Three qubits on a chain with XY exchange, and two modes with rotating-wave and transverse coupling

With Pauli matrices X, Y, Z and untruncated oscillators a and b, in units of a's quantum,
H = 0.25(X₁X₂ + Y₁Y₂ + X₂X₃ + Y₂Y₃) + a†a + 1.5b†b + [(0.3(X₁ − X₃) − 0.3i(Y₁ − Y₃))a† + h.c.] + (0.25(X₁ + X₃) − 0.5X₂)(b + b†).
Bound the ground energy E from below, by sums of squares and by constraints on the ground state's moments.

Bounds are rounded outwards (lower ones down, upper ones up). Gaps and percentages come from the printed numbers, unless stated otherwise.

H is real and commutes with Z₁Z₂Z₃(−1)^(a†a + b†b) and the relabelling (3 → 1, 1 → 3, a → −a). A Ritz state with up to 8 quanta gives E ≤ −1.40928674, which is S ≈ 0.702 below the uncoupled level at −0.707. Dropping the squares A†A with A = 0.3(X₁ − X₃) − 0.3i(Y₁ − Y₃) + a and 1.5A†A with A = (1/6)(X₁ + X₃) − (1/3)X₂ + b leaves −0.61 − 0.18(Z₁ + Z₃) + (5/12)(X₁X₂ + X₂X₃) + 0.25(Y₁Y₂ + Y₂Y₃) + (29/300)X₁X₃ + 0.18Y₁Y₃, so E ≥ −1.6765, a gap of 0.38 S.

Any other squares A†A may be dropped too, if what remains acts on the qubits alone. Letting A combine a, a†, b, b† and qubit operators of the same symmetry gives −1.4358, closing 90% of that gap. Further terms in A, the best pair first, with the runners-up in brackets:
Z₁Z₂Z₃b and Z₁Z₂Z₃b†: −1.4267, 93% closed (in their place, the pair with Y₁Z₂Y₃b would reach about −1.4284 and that with Y₁Y₃b −1.4324).
Y₁Z₂Y₃a and Y₁Z₂Y₃a†: −1.4249, 94% closed (in their place, the pair with Z₁Z₂Z₃a would reach about −1.4254 and that with Y₁Y₃b −1.4255).
Z₂a and Z₂a†: −1.4236, 95% closed (in their place, the pair with Y₁Y₃a would reach about −1.4236 and that with Y₁Y₃b −1.4237).
(i(Y₁X₂a − X₂Y₃a)) and (i(Y₁X₂a† − X₂Y₃a†)): −1.4184, 97% closed (in their place, the pair with (i(X₁Y₂Z₃a − Z₁Y₂X₃a)) would reach about −1.4184 and that with (Y₁Y₂a − Y₂Y₃a) −1.4193).
Z₂b and Z₂b†: −1.4168, 97% closed (in their place, the pair with (Y₁Y₂a − Y₂Y₃a) would reach about −1.4172 and that with (X₁X₂Z₃a − Z₁X₂X₃a) −1.4172).

Pruned and rounded, such a certificate is H = R + Σ Qᵢⱼvᵢ†vⱼ, with Q positive semidefinite and given by its lower triangle:
v = (X₁ − X₃, i(Y₁ − Y₃), Z₁X₂ − X₂Z₃, a, a†),
Q = [0.098; −0.009, 0.148; 0.019, 0.085, 0.056; 0.255, −0.213, −0.062, 0.922; 0.045, 0.087, 0.062, 0, 0.078].
v = (X₁ + X₃, X₂, i(Z₁Y₂ + Y₂Z₃), i(Y₁Z₃ + Z₁Y₃), Y₁X₂Y₃, iZ₁Y₂Z₃, b, b†, Z₁Z₂Z₃b),
Q = [0.044; −0.076, 0.209; 0.001, −0.042, 0.023; 0.001, −0.051, 0.027, 0.034; 0.011, 0.058, −0.042, −0.051, 0.085; 0.001, −0.029, 0.015, 0.019, −0.029, 0.012; 0.252, −0.468, 0.019, 0.023, 0.037, 0.013, 1.481; −0.002, −0.032, 0.019, 0.023, −0.037, 0.013, 0, 0.018; 0, 0, 0, 0, 0, 0, 0, 0, 0.001].
Expanding reproduces H's terms with oscillators, for example:
X₁a: 0.255 + 0.045 = 0.3
iY₁a: 0.213 + 0.087 = 0.3
X₁b: 0.252 − 0.002 = 0.25
X₂b: −0.468 − 0.032 = −0.5
a†a: 0.922 + 0.078 = 1
b†b: 1.481 + 0.018 + 0.001 = 1.5
Z₁X₂a: −0.062 + 0.062 = 0
iZ₁Y₂b: −0.019 + 0.019 = 0
iY₁Z₃b: −0.023 + 0.023 = 0
Y₁X₂Y₃b: 0.037 − 0.037 = 0
What remains is R = −1.208 − 0.048(Z₁ + Z₃) + 0.13(X₁X₂ + X₂X₃) + 0.194(Y₁Y₂ + Y₂Y₃) − 0.084(Z₁Z₂ + Z₂Z₃) + 0.04X₁X₃ + 0.176Y₁Y₃ + 0.07Z₁Z₃ + 0.038(X₁X₂Z₃ + Z₁X₂X₃) + 0.058(X₁Z₂X₃ − Z₁Z₂Z₃) − 0.002(Y₁Y₂Z₃ + Z₁Y₂Y₃), whose lowest eigenvalue gives E ≥ −1.495. This short version closes 68% of the first gap.

Allowing every A that is linear in the oscillators is the same as minimizing ⟨H⟩ over moments of degree 2 with all ⟨A†A⟩ ≥ 0, and gives −1.409310. An eigenstate also has ⟨[H, O]⟩ = 0, which that optimum violates. Of the most violated cases, these four gain most, with shares from unrounded bounds:
[H, Z₁X₂Z₃b] = 0.5Z₁Z₃ − 0.25i(Y₁X₂Z₃ + Z₁X₂Y₃) − 0.5i(Y₁Z₃b + Z₁Y₃b) − 1.5Z₁X₂Z₃b − 0.6(X₁X₂Z₃ab − X₁X₂Z₃a†b − Z₁X₂X₃ab + Z₁X₂X₃a†b) − 0.6i(Y₁X₂Z₃ab + Y₁X₂Z₃a†b − Z₁X₂Y₃ab − Z₁X₂Y₃a†b) − 0.5i(Y₁X₂Z₃b² + Y₁X₂Z₃b†b + Z₁X₂Y₃b² + Z₁X₂Y₃b†b) has the mean −5.2e-4. Imposed alone, it closes under 1% of what is left.
[H, Z₁X₂b] = 0.5Z₁ − 0.25iY₁X₂ − 0.25Z₁X₂X₃ − 0.5iY₁b − 1.5Z₁X₂b − 0.5iZ₁Z₂Y₃b − 0.6(X₁X₂ab − X₁X₂a†b) − 0.6i(Y₁X₂ab + Y₁X₂a†b) − 0.5i(Y₁X₂b² + Y₁X₂b†b) has the mean −2.6e-4. Imposed alone, it closes under 1% of what is left.
[H, iY₁b] = −0.25Z₁ + 0.5iY₁X₂ − 0.25iY₁X₃ − 1.5iY₁b − 0.5Z₁X₂b − 0.6(Z₁ab + Z₁a†b) − 0.5(Z₁b² + Z₁b†b) has the mean −3.4e-4. Imposed alone, it closes under 1% of what is left.
[H, X₂b] = 0.5 − 0.25(X₁X₂ + X₂X₃) − 1.5X₂b − 0.5i(Y₁Z₂b + Z₂Y₃b) has the mean −2.5e-4. Imposed alone, it closes under 1% of what is left.
A ground state has ⟨O†[H, O]⟩ ≥ 0 as well, since O cannot lower its energy. The cases that limit the fourth moments are
O = a²: ⟨0.6(X₁a†²a − X₃a†²a) − 0.6i(Y₁a†²a − Y₃a†²a) + 2a†²a²⟩ ≤ 0.
O = ab: ⟨0.25(X₁a†b†a + X₃a†b†a) − 0.5X₂a†b†a + 0.3(X₁a†b†b − X₃a†b†b) − 0.3i(Y₁a†b†b − Y₃a†b†b) + 2.5a†b†ab⟩ ≤ 0.
O = b²: ⟨0.5(X₁b†²b + X₃b†²b) − X₂b†²b + 3b†²b²⟩ ≤ 0.

In the table O runs over the products whose commutator fits the degree, and ⟨Oᵢ†[H, Oⱼ]⟩ is a positive matrix. A row keeps the bound from a subset of its constraints if that came out higher.
constraints | moments | lower bound | gap/S | time
degree 2: squares | 137 | −1.409310 | 3.3e-5 | 30 ms
and [H, O] | 137 | −1.409299 | 1.7e-5 | 40 ms
and O†[H, O] | 137 | −1.409299 | 1.7e-5 | 0.1 s
degree 4: squares alone | 595 | −1.409310 | 3.3e-5 | 0.7 s
and O†[H, O] for O = a², ab, b² | 595 | −1.4092897 | 4.2e-6 | 1 s
and [H, O] | 595 | −1.40928730 | 8.0e-7 | 1 s
and O†[H, O] | 595 | −1.40928730* | 8.0e-7 | 20 s
*Proved, but the solver was too inaccurate to tell whether these constraints give more.
Squares of degree 4 alone gain nothing, as their quartic terms cannot cancel. The solver's residuals are bounded with the ground state's ‖aᵏψ‖ ≤ 1.2ᵏ and ‖bᵏψ‖ ≤ (2/3)ᵏ, which follow from taking those powers for O. Maximizing ⟨H⟩ under the last row's constraints gives E ≤ −1.4092835 with no trial state.

With ⟨H⟩ held below the Ritz bound, the sixth row encloses these moments of the equal mixture of ground states:
moment | first row's optimum (uncertified) | proved
⟨X₁X₂⟩ | −0.786 | [−0.7863, −0.7861]
⟨Y₁Y₂⟩ | −0.319 | [−0.3189, −0.3188]
⟨X₁a⟩ | −0.132 | [−0.1321, −0.1320]
⟨iY₁a⟩ | −0.234 | [−0.2337, −0.2336]
⟨X₁b⟩ | −0.477 | [−0.4766, −0.4765]
⟨X₂b⟩ | 0.532 | [0.5315, 0.5316]
⟨a²⟩ | −0.061 | [−0.0610, −0.0609]
⟨a†a⟩ | 0.127 | [0.1271, 0.1272]
⟨b†b⟩ | 0.309 | [0.3087, 0.3088]